Is there a bond in the 2pπu state of an electron and the charges 0.5 and 0.5?

An electron in ℝ³ has H = −½Δ − 0.5/r_A − 0.5/r_B in atomic units, with A and B fixed R apart. In ξ = (r_A+r_B)/R and η = (r_B−r_A)/R, the level that becomes 2p in the united atom, 2pπu, has axial angular momentum m = 1, no node in ξ and no node in η. With its energy E(R), does W = E + 0.25/R have a well, or dip under its limit at infinite R?

Bounds are rounded outwards (lower ones down, upper ones up), with the well's depth and R²E rounded down, distances after "good to" up, and chords' coefficients to the nearest. The percentage comes from the printed numbers.

At large R, 2pπu becomes the symmetric pair of n = 2 parabolic states with n₁ = 0, n₂ = 0, at −1/32. There W ≈ −1/32 − 1/(4R) + 12/R³ (uncertified), which attracts at long range through the charges 0.5 and −0.5 of the fragments.

With E = −2p²/R², 2r_Ar_B(H−E) is the sum of X = −∂(ξ²−1)∂ + 1/(ξ²−1) + p²(ξ²−1) − Rξ on ξ > 1 and Y = −∂(1−η²)∂ + 1/(1−η²) + p²(1−η²) on |η| < 1. X's lowest eigenvalue α and Y's lowest β grow with p and cancel at the level, so 2pπu lies above a trial energy exactly when α + β > 0 there. On Laguerre and Legendre series, X and Y are diagonal plus a sum of squares. Dropping the squares beyond a cut gives exact floors under α and β, and zeroing the coefficients beyond it gives ceilings.
An uncertified scan of the curve suggests three distances, and their energies the trial value W = −0.056, where p² = 0.125R + 0.028R²:
R = 6, p² ≈ 1.7580: α ≥ −3.32 and β ≥ 3.39, so α + β ≥ 0.07.
R = 8, p² ≈ 2.7920: α ≤ −4.23 and β ≤ 4.20, so α + β ≤ −0.03.
R = 10, p² ≈ 4.0500: α ≥ −5.08 and β ≥ 5.15, so α + β ≥ 0.07.
So W is under −0.056 at 8 but above it at 6 and 10, and has a minimum between. Shorter cuts at N Laguerre and L Legendre terms of the right parity show how many that takes:
N | L | W(6) ≥ | W(8) ≤ | W(10) ≥ | well? | time
2 | 2 | −0.0550 | −0.0564 | −0.0556 | yes | 4 ms
2 | 3 | −0.0550 | −0.0564 | −0.0554 | yes | 4 ms

Closer triples narrow it. W(7.8) is at least 1.1×10⁻⁵ under W(7.6) and 1.5×10⁻⁵ under W(8). W(7.78) is at least 1.4×10⁻⁷ under W(7.76) and 1.1×10⁻⁷ under W(7.8). So a minimum lies within 0.02 of 7.78, where W ≤ −0.05647.

Here are more enclosures along 2pπu. The kinetic energy T, and W's slope, which the virial theorem gives as −(W+T)/R from unrounded values, are uncertified.
R | E | W + 1/32 | T | slope
4.7 | [−0.1034, −0.1033] | [−0.0190, −0.0188] | 0.0778 | −0.0059
6.2 | [−0.0957, −0.0956] | [−0.0242, −0.0240] | 0.0659 | −0.0017
7.8 | [−0.0886, −0.0885] | [−0.0253, −0.0251] | 0.0564 | 1×10⁻⁵
9.7 | [−0.0814, −0.0813] | [−0.0244, −0.0242] | 0.0480 | 0.00078
12 | [−0.0743, −0.0742] | [−0.0223, −0.0221] | 0.0409 | 0.0010
19 | [−0.0597, −0.0596] | [−0.0153, −0.0151] | 0.0305 | 0.00084
30 | [−0.0484, −0.0483] | [−0.0089, −0.0087] | 0.0290 | 0.00037

To cover the gaps between these points, note that the product RE falls as R grows, with slope −T. So a floor under E at R keeps W ≥ −0.08 inwards as far as (RE + 0.25)/(−0.08):
E(30) ≥ −0.0484 gives RW ≥ −1.202, good to 16.
E(16) ≥ −0.0649 gives RW ≥ −0.7884, good to 9.9.
E(9.9) ≥ −0.0807 gives RW ≥ −0.54893, good to 6.9.
E(6.9) ≥ −0.0924 gives RW ≥ −0.38756, good to 4.9.
E(4.9) ≥ −0.103 gives RW ≥ −0.2547, good to 3.2.
E(3.2) ≥ −0.112 gives RW ≥ −0.1084, good to 1.4.
E(1.4) ≥ −0.122 gives RW ≥ 0.0792, good to 0.
That is 7 steps. W ≥ −0.061 takes 17 steps (0.1 s). W ≥ −0.0571 takes 49 steps (0.2 s).

As the lowest level of its symmetry, 2pπu also has a concave R²E, since in lengths scaled by R it is the minimum of expectation values that are linear in R. So its chords are floors. W ≥ −0.061 takes 5 chords, among them (coefficients rounded)
2 to 5: R²E from −0.475 to −2.55, so W ≥ 0.908333/R² − 0.441667/R ≥ −0.0537
5 to 7: R²E from −2.55 to −4.51, so W ≥ 2.35/R² − 0.73/R ≥ −0.0567
7 to 10: R²E from −4.51 to −8.04, so W ≥ 3.72667/R² − 0.926667/R ≥ −0.0577
10 to 30: R²E from −8.04 to −43.55, so W ≥ 9.715/R² − 1.5255/R ≥ −0.0599
The closer floor −0.05654 takes 10 chords.

So the least W for R ≤ 30 is in [−0.05654, −0.05647], a gap of 0.28% of the depth 0.0252 that comes next. 2pπu is bound by at least 0.0252 hartree (0.68 eV) against −1/32. Multiplying both charges by t, at R/t, multiplies E by t² and the repulsion by t³, so it stays bound for t < 1 + 0.0252×7.78/0.25, which is at least 1.78.